Delsarte–Yudin and Cohn–Woo three-point bounds for 42 particles on the sphere S¹⁴ with the Riesz repulsion 1/r⁶

N = 42 classical particles lie on the unit sphere in ℝ¹⁵, and r is the chord between two. The energy E sums 1/r⁶ over all 861 pairs, and E₀ is its minimum.

Bounds are rounded outwards (lower ones down, upper ones up). The percentages that pairs and triples leave or close come from the printed bounds, and shares of the slack are rounded so that they add up.

With t = x·y = 1 − r²/2, a pair has f(t) = 1/(2 − 2t)³. The zonal polynomials of S¹⁴ are P₁ = t, P₂ = (15t² − 1)/14, P₃ = (17t³ − 3t)/14, P₄ = (323t⁴ − 102t² + 3)/224, … By the addition theorem, each structure factor S_k = 1 + (1/21) Σ_pairs P_k(t) is a sum of squares. For h = Σ c_k P_k,
E = 882 c₀ − 21 h(1) + Σ_pairs (f − h) + 21 Σ_(k≥1) c_k S_k,
so E₀ ≥ 882 c₀ − 21 h(1) if h ≤ f and c₁, c₂, … ≥ 0.

Where should h touch f? The uniform moments are ⟨t^j⟩ = 0, 1/15, 0, 1/85, … If S₁ to S_m vanished, a particle's 41 partners would have Σ t^j = 42⟨t^j⟩ − 1 = −1, 9/5, −1, −43/85, … up to j = m. Rule m, the Gauss or Radau quadrature for these sums, puts w partners at each root t of a polynomial. As f's derivatives are nonnegative, its Hermite interpolant there is an h ≤ f. Each has c_k ≥ 0, and proves E₀ ≥ 21 Σ w f. The last column is the rule's own 1 + Σ w P_(m+1)(t), which no real configuration can make negative. All entries are calculated from the unrounded t and w.
m | polynomial | t (w) | f(t) | lower bound | S_(m+1)
1 | 41t + 1 | −0.024 (41) | 0.1163 | 100.1 | −1.9
2 | (t + 1)(50t − 1) | −1 (1.78), 0.020 (39.22) | 0.01563, 0.1328 | 109.95 | −0.95
3 | 65t² + 35t − 2 | −0.591 (4.88), 0.052 (36.12) | 0.03106, 0.1468 | 114.50 | 1.6
At m = 4, the rule has a root outside (−1, 1). Rule 3 has S₅ = 1.2, S₆ = 0.82, S₇ = 0.99, S₈ = 1.0, S₉ = 1.0, and nothing negative up to k = 16, so by duality those degrees add nothing.

For an explicit h of degree 3, round the nodes to −0.6, −0.6, 0.05, 0.05 (doubled where h is tangent). Calculated unrounded and shown to 5 decimals, f's divided differences are
order 0: 0.03052, 0.03052, 0.14579, 0.14579
order 1: 0.05722, 0.17735, 0.4604
order 2: 0.18481, 0.43547
order 3: 0.38562
h = 0.03052 + 0.05722(t + 0.6) + 0.18481(t + 0.6)² + 0.38562(t + 0.6)²(t − 0.05)
= 0.12444 + 0.39468t + 0.62828t² + 0.38562t³
= 0.16633 + 0.46273 P₁ + 0.58639 P₂ + 0.31757 P₃.
Here f − h = (t + 0.6)²(t − 0.05)² f⁽⁴⁾(ξ)/24 ≥ 0, h(1) = 1.53302 and E₀ ≥ 114.5.

Could real particles follow rule 3? Call its shells A, B. The polynomials ℓ_a = Σ ℓ_ak P_k that are 1 on shell a and 0 on the others are 0.0811 − 1.556 P₁, 0.9189 + 1.556 P₁. Sums of their products would be uniform averages, so a pair in shell c, at t, would carry 42 Σ ℓ_ak ℓ_bk P_k(t)/n_k − ℓ_a(1)δ_bc − ℓ_b(1)δ_ac triangles with the other sides a and b, where n_k = 1, 15 counts harmonics. The table uses the unrounded t and ℓ.
ab on c | Gram determinant | count
AA on A | −0.458 | −0.778
AB on A | 0.336 | 4.658
BB on A | 0.643 | 31.462
AA on B | 0.336 | 0.629
AB on B | 0.643 | 4.251
BB on B | 0.992 | 30.869
The count is negative for AA on A. About one particle, each of its B partners would see others at azimuthal cosines −0.595 (×4.251), 0.05 (×30.869), so (from the unrounded values) their structure factors on S¹³ would start 0, 0, 0.13, 1.55, 1.16, 0.81.

For three distinct particles x, y, z let u = x·y, v = x·z, p = y·z − uv and q = (1 − u²)(1 − v²). The zonal polynomials of the azimuths about x become Q₀ = 1, Q₁ = p, Q₂ = (14p² − q)/13, Q₃ = (16p³ − 3pq)/13, Q₄ = (96p⁴ − 32p²q + q²)/65, Q₅ = (24p⁵ − 12p³q + pq²)/13, … Averaged over triples, M_k[i, j] = 40⟨u^i v^j Q_k⟩ + ⟨u^(i+j) (1 − u²)^k⟩ is positive semidefinite, by the same addition theorem, and the Gram determinant requires q ≥ p². A semidefinite program adds this up to total degree D, and interval arithmetic verifies its bound.
D | moments | nearest shells t (w) with w > 0.06, uncertified | lower bound | seconds
6 | 22 | −1 (0.1), −0.57 (4.7), 0.02 (19.5), 0.09 (16.7) | 114.88 | 0.2
8 | 40 | −0.71 (2.2), −0.34 (4.6), 0.06 (33.9), 0.39 (0.3) | 116.38 | 0.2
10 | 66 | …, −0.69 (1.8), −0.48 (2.1), −0.09 (11.3), 0.09 (25.5), 0.35 (0.2) | 116.796 | 0.5
12 | 101 | −0.93 (0.2), −0.57 (4), −0.22 (0.9), −0.002 (24.2), 0.15 (11.7) | 116.955 | 3.3
14 | 146 | …, −0.62 (0.3), −0.56 (4.1), −0.06 (0.5), 0.0006 (25.1), 0.15 (10.8) | 116.973 | 7.2
16 | 203 | −1 (0.1), −0.57 (4.4), 0 (25.8), 0.15 (10.6) | no gain | 15

The best of 1000 numerical descents has, numerically, 4 kinds of site (20 + 10 + 8 + 4), with t from −0.752 to 0.205. Its verified energy gives 116.973 ≤ E₀ ≤ 117.652. Random positions average 192.38, so the correlation energy (the amount that the upper bound saves) is 74.73. Pairs alone leave 4.2% of the correlation energy. Triples close 12.1% of that at D = 6, 59.6% at D = 8, 72.8% at D = 10, 77.9% at D = 12, 78.5% at D = 14 and 78.5% at D = 16, leaving 0.91%.

At D = 8 the gain over pairs (uncertified) falls to 33% without M₀, 21% without M₁ and 69% without M₂. It stays above 95% without any one of q ≥ p², M₃ and M₄. At D = 14, S₁ to S₅ are 0, 0.0061, 0.13, 1.6, 1.0 in the relaxed optimum (where 0 means under 10⁻⁴) and 1.5×10⁻⁵, 0.0043, 0.16, 1.6, 0.99 in the trial. On the trial, the certificate's slack comes from penalized triangles (74%), M₂ (16%), M₁ (8%) and smaller terms (2%). No pair's slack can exceed the gap, so interval bounds on it show that a ground state has every r ≥ 0.67.